Temple's bound for Be₂H₄¹¹⁺ as a piece of the body-centred cubic lattice

Nuclei 1–6, of charges 1, 1, 4, 4, 1, 1, are fixed at (0,0,2), (1,1,1), (2,0,0), (2,2,0), (3,1,1) and (4,2,2), in units of 1/√3. An electron in ℝ³, at distances r₁, …, r₆ from them, has H = −½Δ − 1/r₁ − 1/r₂ − 4/r₃ − 4/r₄ − 1/r₅ − 1/r₆ in atomic units. We enclose its ground energy E from a trial function's mean ⟨H⟩ and variance σ².

Bounds are rounded outwards (lower ones down, upper ones up), and gaps come from the printed numbers. Each basis's ⟨H⟩ and Eckart's numerator are rounded up, and ρ and Eckart's denominator down.

The point group C₂ makes the sites within {1,6}, {2,5} and {3,4} equivalent. The distances, which the sums use unrounded, are
site | to 1 | to 2 | to 3 | to 4 | to 5 | to 6 | others' charge/distance, summed | ⟨H⟩ in its 1s orbital
1 | 0 | 1 | 1.63 | 2 | 1.91 | 2.58 | 6.36 | −6.19
2 | 1 | 0 | 1 | 1 | 1.15 | 1.91 | 10.4 | −8.23
3 | 1.63 | 1 | 0 | 1.15 | 1 | 2 | 6.58 | −14.6

The ground state has no node, so the group leaves it unchanged, and all trial functions below are invariant too. If ρ is at most the next level of that symmetry, then ⟨(H−E)(H−ρ)⟩ ≥ 0, so E ≥ ⟨H⟩ − σ²/(ρ − ⟨H⟩) once ⟨H⟩ < ρ. Birman–Schwinger with N Sturmian shells on each of the 6 sites and a bounded tail certifies these floors under the first three such levels:
N | lowest | second | third | time
2 | −22.4 | −12.7 | −11.4 | 20 ms
4 | −16.8 | −10.1 | −8.57 | 30 ms
6 | −15.8 | −9.52 | −8.01 | 80 ms
8 | −15.5 | −9.38 | −7.85 | 0.3 s
10 | −15.37 | −9.334 | −7.783 | 1.5 s
So take ρ = −9.34.

As a first trial function u, add up
e^(−6rᵢ²) for i = 2,5;
e^(−1.2rᵢ²) + 10e^(−6rᵢ²) + 9e^(−40rᵢ²) for i = 3,4.
With T = −½Δ and V = T − H, normalized u has ⟨T⟩ = 8.01, ⟨V⟩ = 22.87, ‖Tu‖² = 247.9, 2⟨Tu,Vu⟩ = 711.5 and ⟨V²⟩ = 755.1. So ⟨H⟩ is in [−14.86, −14.85] and σ² = ‖Hu‖² − ⟨H⟩² ≈ 247.9 − 711.5 + 755.1 − 220.7, from unrounded integrals, is at most 71.0, which gives E ≥ −14.86 − 71.0/5.51 ≥ −27.8.

Now give each site Gaussians with exponents 0.3×2.5ʲ, j = 0–31 for s, 1–10 for p, 1–6 for d and 2–4 for f, and keep their combinations of that symmetry; the interval integrals take 10 s. Temple uses the Ritz vector, and Lehmann's bound is Temple's maximized over the basis, which grows in j or in angular momentum, whichever gives the smaller σ². The split is the percentage of σ² within 0.03 of a site, from 0.03 to 0.3, and beyond 0.3 (uncertified).
basis | size | ⟨H⟩ | σ² ≤ | split | Temple | Lehmann | its gap/(−E)
s, j≤3 | 12 | −14.26 | 54.8 | 34/54/12 | −25.4 | −18.9 | 30%
s, j≤6 | 21 | −15.06 | 46.8 | 82/15/3 | −23.3 | −18.1 | 20%
s, j≤10 | 33 | −15.08 | 11.0 | 84/3/13 | −17.0 | −16.6 | 10%
s, j≤15 | 48 | −15.086 | 2.63 | 38/10/52 | −15.55 | −15.50 | 2.7%
sp, j≤15 | 138 | −15.230 | 1.17 | 80/3/17 | −15.43 | −15.40 | 1.1%
sp, j≤20 | 153 | −15.2309 | 0.331 | 32/9/59 | −15.288 | −15.277 | 0.30%
spd, j≤20 | 243 | −15.2401 | 0.113 | 86/2/12 | −15.260 | −15.258 | 0.12%
spd, j≤25 | 258 | −15.24012 | 0.0268 | 39/10/51 | −15.2447 | −15.2439 | 0.025%
spdf, j≤25 | 321 | −15.24046 | 0.0111 | 88/2/10 | −15.2424 | −15.2423 | 0.012%
spdf, j≤31 | 339 | −15.240462 | 0.00208 | 35/14/51 | −15.24082 | −15.24076 | 0.0020%
In the last row Temple's bound is 0.00208/5.90 ≈ 0.00035 under ⟨H⟩, and beats the Sturmian floor −15.37.

Raising the top exponent from 2.7×10⁹ to 6.5×10¹¹ divides σ² by 5.3 and lifts Temple's bound by 0.0016, while the unrounded ⟨H⟩ moves by less than 10⁻⁹. A missing cusp costs variance in proportion to (charge × ψ)² at the site. The best ψ has |ψ| = 0.0074 at {1,6}, |ψ| = 0.22 at {2,5} and |ψ| = 2.9 at {3,4}, which, counting every site, predicts shares of <1%, <1% and 100%; within 0.03 of the sites, the row spdf, j≤25 has <1%, <1% and 100%. In the row s, j≤6, Lehmann's vector cuts Temple's error, measured from −15.240462, 2.8-fold although only 50% of it is the wanted state; 36% is the last row's second Ritz state, at −9.28.

Leaving out some of the 339 functions moves the two unrounded bounds as follows:
left out | ⟨H⟩ rises by | Lehmann falls by
j>10 | 0.00012 | 0.28
exponents up to 0.75 | 9.4×10⁻⁵ | 0.00018
p | 0.024 | 0.035
d | 0.0045 | 0.011
f | 0.00034 | 0.0016
those on {1,6} | 5.8×10⁻⁶ | 2.8×10⁻⁵
those on {2,5} | 0.0022 | 0.0042
those on {3,4} | 1.5 | 1.4

With ρ = −12.7 from N = 2, Temple's last gap would be 0.00082 in place of 0.00035. Ignoring symmetry, ρ couldn't exceed the first excited level, about −14.05 (uncertified), which would widen the gap at least 4.9-fold. Lehmann's method with two levels under ρ = −7.79 gives E ≥ −15.24070. Its floor for the second level of this symmetry, with the second Ritz value, puts that level in [−9.2844, −9.2829], which is [5.9560, 5.9578] above E. By Eckart's inequality, at most (⟨H⟩ − E)/(ρ − E) ≤ 0.00024/5.90 ≤ 4.1×10⁻⁵ of the last Ritz vector's squared norm lies outside the true state. Altogether −15.2407 ≤ E ≤ −15.240462.